Squares of differential operators for a quartic dispersion

(a) On the line, with p = −i d/dx, let H = p⁴ − (1/2)px²p + 6x⁴. Enclose E₀, the infimum of ⟨H⟩.
(b) As in (a), with H = p⁴ − px²p + 6x⁴.
(c) As in (a), with H = p⁴ − 2px²p + 6x⁴.

Bounds are rounded outwards (lower ones down, upper ones up). Gaps and percentages come from the rounded numbers as printed.

(a) H is real, so take ψ real. Products are reduced by parts: ∫fψψ′ = −½∫f′ψ², ∫fψ′ψ″ = −½∫f′ψ′² and ∫fψψ″ = ∫(½f″ψ² − fψ′²).

The squares
  ‖ψ″ + (1/4)x²ψ + (3/4)ψ‖² = ⟨p⁴ − (1/2)px²p − (3/2)p² + (1/16)x⁴ + (3/8)x² + 17/16⟩
  (95/16)‖x²ψ − (31/95)ψ‖² = ⟨(95/16)x⁴ − (31/8)x² + 961/1520⟩
  (3/2)‖ψ′ + (3/2)xψ‖² = ⟨(3/2)p² + (27/8)x² − 9/4⟩
  (1/8)‖xψ‖² = ⟨(1/8)x²⟩
add up to ⟨H − 211/380⟩, so E₀ ≥ 211/380 > 0.55.

Mixing xψ′ into the squares does better:
  ‖ψ″ + (61/25)x²ψ + (52/25)xψ′ + (27/25)ψ‖² = ⟨p⁴ − (346/625)px²p − (106/25)p² + (3721/625)x⁴ − (6222/625)x² + 19/5⟩
  (29/625)‖x²ψ + (28/29)xψ′ − (22/29)ψ‖² = ⟨(784/18125)px²p + (29/625)x⁴ − (128/625)x² + 44/725⟩
  (3/290)‖xψ′ − (6/5)ψ‖² = ⟨(3/290)px²p + 99/3625⟩
  (106/25)‖ψ′ + (82/53)xψ‖² = ⟨(106/25)p² + (13448/1325)x² − 164/25⟩
  (14/1325)‖xψ‖² = ⟨(14/1325)x²⟩
These add up to ⟨H − 334/125⟩, so E₀ ≥ 334/125 > 2.67.

The state e^(−3x²/4) has ⟨p⁴⟩ = 27/16, ⟨px²p⟩ = 3/4 and ⟨x⁴⟩ = 1/3, so E₀ ≤ 27/16 − 3/8 + 2 = 53/16 < 3.32.

The state (1 + 2x²/3)e^(−7x²/6) has ⟨p⁴⟩ = 637/396, ⟨px²p⟩ = 37/44 and ⟨x⁴⟩ = 9/28, so E₀ ≤ 637/396 − 37/88 + 27/14 = 17279/5544 < 3.12.

So 2.67 ≤ E₀ ≤ 3.12, a gap of 14% of the height above the least value of H's Weyl symbol (3.23). Numerically (uncertified) E₀ ≈ 2.978. On the same scale the lower bounds 0.55 and 2.67 miss it by 75% and 9.5%, and the upper bounds 3.32 and 3.12 by 11% and 4.4%.

(b) The squares
  ‖ψ″ + (1/2)x²ψ + (3/5)ψ‖² = ⟨p⁴ − px²p − (6/5)p² + (1/4)x⁴ + (3/5)x² + 34/25⟩
  (23/4)‖x²ψ − (34/115)ψ‖² = ⟨(23/4)x⁴ − (17/5)x² + 289/575⟩
  (6/5)‖ψ′ + (3/2)xψ‖² = ⟨(6/5)p² + (27/10)x² − 9/5⟩
  (1/10)‖xψ‖² = ⟨(1/10)x²⟩
add up to ⟨H + 36/575⟩, so E₀ ≥ −36/575 > −0.07.

Mixing xψ′ into the squares does better:
  ‖ψ″ + (61/25)x²ψ + (49/25)xψ′ + ψ‖² = ⟨p⁴ − (649/625)px²p − (99/25)p² + (3721/625)x⁴ − (5917/625)x² + 98/25⟩
  (29/625)‖x²ψ + (11/29)xψ′ − (25/29)ψ‖² = ⟨(121/18125)px²p + (29/625)x⁴ − (83/625)x² + 36/725⟩
  (23/725)‖xψ′ + (11/23)ψ‖² = ⟨(23/725)px²p − 132/16675⟩
  (99/25)‖ψ′ + (14/9)xψ‖² = ⟨(99/25)p² + (2156/225)x² − 154/25⟩
  (4/225)‖xψ‖² = ⟨(4/225)x²⟩
These add up to ⟨H − 1264/575⟩, so E₀ ≥ 1264/575 > 2.19.

The state e^(−3x²/4) has ⟨p⁴⟩ = 27/16, ⟨px²p⟩ = 3/4 and ⟨x⁴⟩ = 1/3, so E₀ ≤ 27/16 − 3/4 + 2 = 47/16 < 2.94.

The state (1 + 2x²/3)e^(−7x²/6) has ⟨p⁴⟩ = 637/396, ⟨px²p⟩ = 37/44 and ⟨x⁴⟩ = 9/28, so E₀ ≤ 637/396 − 37/44 + 27/14 = 3737/1386 < 2.70.

So 2.19 ≤ E₀ ≤ 2.70, a gap of 17% of the height above the least value of H's Weyl symbol (3.02). Numerically (uncertified) E₀ ≈ 2.521. On the same scale the lower bounds −0.07 and 2.19 miss it by 86% and 11%, and the upper bounds 2.94 and 2.70 by 14% and 5.9%.

(c) The squares
  ‖ψ″ + x²ψ + (1/3)ψ‖² = ⟨p⁴ − 2px²p − (2/3)p² + x⁴ + (2/3)x² + 19/9⟩
  5‖x²ψ − (1/3)ψ‖² = ⟨5x⁴ − (10/3)x² + 5/9⟩
  (2/3)‖ψ′ + 2xψ‖² = ⟨(2/3)p² + (8/3)x² − 4/3⟩
add up to ⟨H + 4/3⟩, so E₀ ≥ −4/3 > −1.34.

Mixing xψ′ into the squares does better:
  ‖ψ″ + (39/16)x²ψ + (27/16)xψ′ + (7/8)ψ‖² = ⟨p⁴ − (519/256)px²p − (55/16)p² + (1521/256)x⁴ − (2067/256)x² + 533/128⟩
  (15/256)‖x²ψ + (1/5)xψ′ − (6/5)ψ‖² = ⟨(3/1280)px²p + (15/256)x⁴ − (45/256)x² + 63/640⟩
  (1/40)‖xψ′ + (3/2)ψ‖² = ⟨(1/40)px²p + 3/160⟩
  (55/16)‖ψ′ + (17/11)xψ‖² = ⟨(55/16)p² + (1445/176)x² − 85/16⟩
  (7/176)‖xψ‖² = ⟨(7/176)x²⟩
These add up to ⟨H − 33/32⟩, so E₀ ≥ 33/32 > 1.03.

The state e^(−3x²/4) has ⟨p⁴⟩ = 27/16, ⟨px²p⟩ = 3/4 and ⟨x⁴⟩ = 1/3, so E₀ ≤ 27/16 − 3/2 + 2 = 35/16 < 2.19.

The state (1 + 2x²/3)e^(−7x²/6) has ⟨p⁴⟩ = 637/396, ⟨px²p⟩ = 37/44 and ⟨x⁴⟩ = 9/28, so E₀ ≤ 637/396 − 37/22 + 27/14 = 5143/2772 < 1.86.

So 1.03 ≤ E₀ ≤ 1.86, a gap of 32% of the height above the least value of H's Weyl symbol (2.56). Numerically (uncertified) E₀ ≈ 1.557. On the same scale the lower bounds −1.34 and 1.03 miss it by 113% and 21%, and the upper bounds 2.19 and 1.86 by 25% and 12%.